The Hartree–Fock weight in trimethylborane, from energy moments

Trimethylborane, C₃H₉B, has the SMILES CB(C)C, whose order numbers its heavy atoms. The conformer taken has these (x, y, z) in Å and their images under x → −x: C1 (0, 0.95, 1.27), B2 (0, 0, 0), C3 (0, 0.62, −1.45), C4 (0, −1.57, 0.19), H on C1 (−0.87, 1.62, 1.23), H on C1 (0, 0.44, 2.24), H on C3 (0.87, 0.26, −2.02), H on C3 (0, 1.72, −1.49), H on C4 (0.87, −1.88, 0.78), H on C4 (0, −2.15, −0.74). Ĥ is the Coulomb Hamiltonian of 6 electrons (26 more are frozen) in 9 orbitals: 11a′² 12a′² 13a′² of Hartree–Fock (RHF) in cc-pVDZ, and the span of their 6 most occupied MP2 natural virtuals. Its rounded integrals define a finite-basis problem, not the continuum one. Energies are in mEh, with totals counted from E(RHF) = −143.555 Eh. The Fock levels are 11a′ −509 (50% on H), 12a′ −436 (34% on C3), 13a′ −433 (31% on C1), 14a′ 597, 15a′ 607, 16a′ 690 (47% on H), 17a′ 748 (51% on B2), 18a′ 754 and 19a′ 756. Percentages are uncertified weights of orbitals on atoms (all H together) and, below, of vectors in excitations i → a of the RHF determinant (only the largest are listed).

ψ is the lowest of 2520 ¹A′ states (in Cs), with energy E₀. Bound w = |⟨Φ|ψ⟩|², for the RHF determinant Φ, from its Lanczos coefficients a_k (diagonal) and b_k, which encode its energy moments, and a sharp floor under the second level. Bounds are rounded outwards. Widths are taken from the printed bounds; other table entries, intermediate steps and diagnostics use unrounded values.

As exceptions, (V/D)², the share of the variance and the share of the slack come from the printed numbers.

The second ¹A′ level (49% 12a′ → 14a′), rounded down, is β = 699. A verified Cholesky factorization of Ĥ − β plus a rank-one term proves that only ψ lies below it (this step needs the whole matrix, and is not timed below). So w is Φ's whole weight below 699. These are the heaviest excitations in ψ, each with the norm V and mean energy D of its part of ĤΦ, and the first-order weight (V/D)² (all uncertified):
excitation | coupling V | energy D | (V/D)² | weight in ψ
12a′² → 19a′² | 59 | 1808 | 0.0011 | 0.00093
12a′ 13a′ → 18a′ 19a′ | 57 | 1891 | 0.00091 | 0.00080
12a′² → 15a′² | 46 | 1563 | 0.00087 | 0.00079
13a′² → 18a′² | 53 | 1828 | 0.00084 | 0.00074
13a′² → 14a′² | 42 | 1567 | 0.00072 | 0.00070

Their V² make up 35% of the variance, b₁² = 196.99². With a₁ = 0, Cantelli's inequality gives w ≥ 699²/(699² + 196.99²) ≈ 0.926. Next, a₂ = 1810.41, so the Ritz values are 905.205 ∓ √(905.205² + 196.99²) = −21.19 and 1831.60. As E₀ is below the first, averaging (Ĥ − 1831.60)² in Φ gives w ≤ (196.99² + 1831.60²)/1852.79² ≈ 0.9886 (Gauss). For the other side, the pivots of the Lanczos matrix minus β start from d₁ = −699, with d₂ = 1810.41 − 699 + 196.99²/699 = 1166.9. Closing the chain with a* = β + b₂²/d₂ = 699 + 305.53²/1166.9 = 779.0 makes β an eigenvalue, with the levels −22.6, 699 and 1913 (Gauss–Radau) and the lowest eigenvector (1, −0.1148, 0.0437). No spectrum with these moments has less weight below β (Chebyshev–Markov–Stieltjes), so w ≥ 1/(1 + 0.1148² + 0.0437²) ≈ 0.9851.

Repeating this for 5 steps (92 ms to find a_k and b_k), the lowest levels also enclose E₀ (Lehmann, Ritz). The last column uses the uncertified w = 0.98789:
k | a_k | b_k | d_k | a* | E₀ ≥ | E₀ ≤ | w ≥ | w ≤ | width/(1 − w)
1 | 0 | 197 | −699 | 643 | −55.6 | 0 | 0.926 | 1 | 6.1
2 | 1810 | 306 | 1167 | 779 | −22.7 | −21.1 | 0.9851 | 0.9886 | 0.29
3 | 2776 | 903 | 1997 | 1108 | −21.72 | −21.57 | 0.98757 | 0.98801 | 0.036
4 | 2833 | 839 | 1725 | 1107 | −21.635 | −21.619 | 0.987848 | 0.987907 | 0.0049
5 | 3766 | 1489 | 2659 | 1533 | −21.6259 | −21.6234 | 0.987884 | 0.987896 | 0.00099

At k = 3, 73% of the slack is in the lower bound, whose spectrum puts 0.00091 at 699. The true second level has 7.1×10⁻⁸, and the heaviest excited levels have 0.00071 at 1628 (7.6% 11a′ 13a′ → 14a′ 16a′), 0.00068 at 1937 (9.2% 12a′ 13a′ → 18a′ 19a′) and 0.00082 at 1968 (12% 11a′² → 16a′ 19a′), uncertified. Lowering β to 339 or 123 would leave w ≥ 0.9867 or 0.9818. Knowing E₀ = −21.62 would give Eckart's w ≥ 699/720.62 ≈ 0.969, and Gordon's w ≤ 1/(1 + (21.62/196.99)²) ≈ 0.989, and then [0.98749, 0.98792] at k = 2, [0.987850, 0.987895] at k = 3 and [0.9878882, 0.9878926] at k = 4.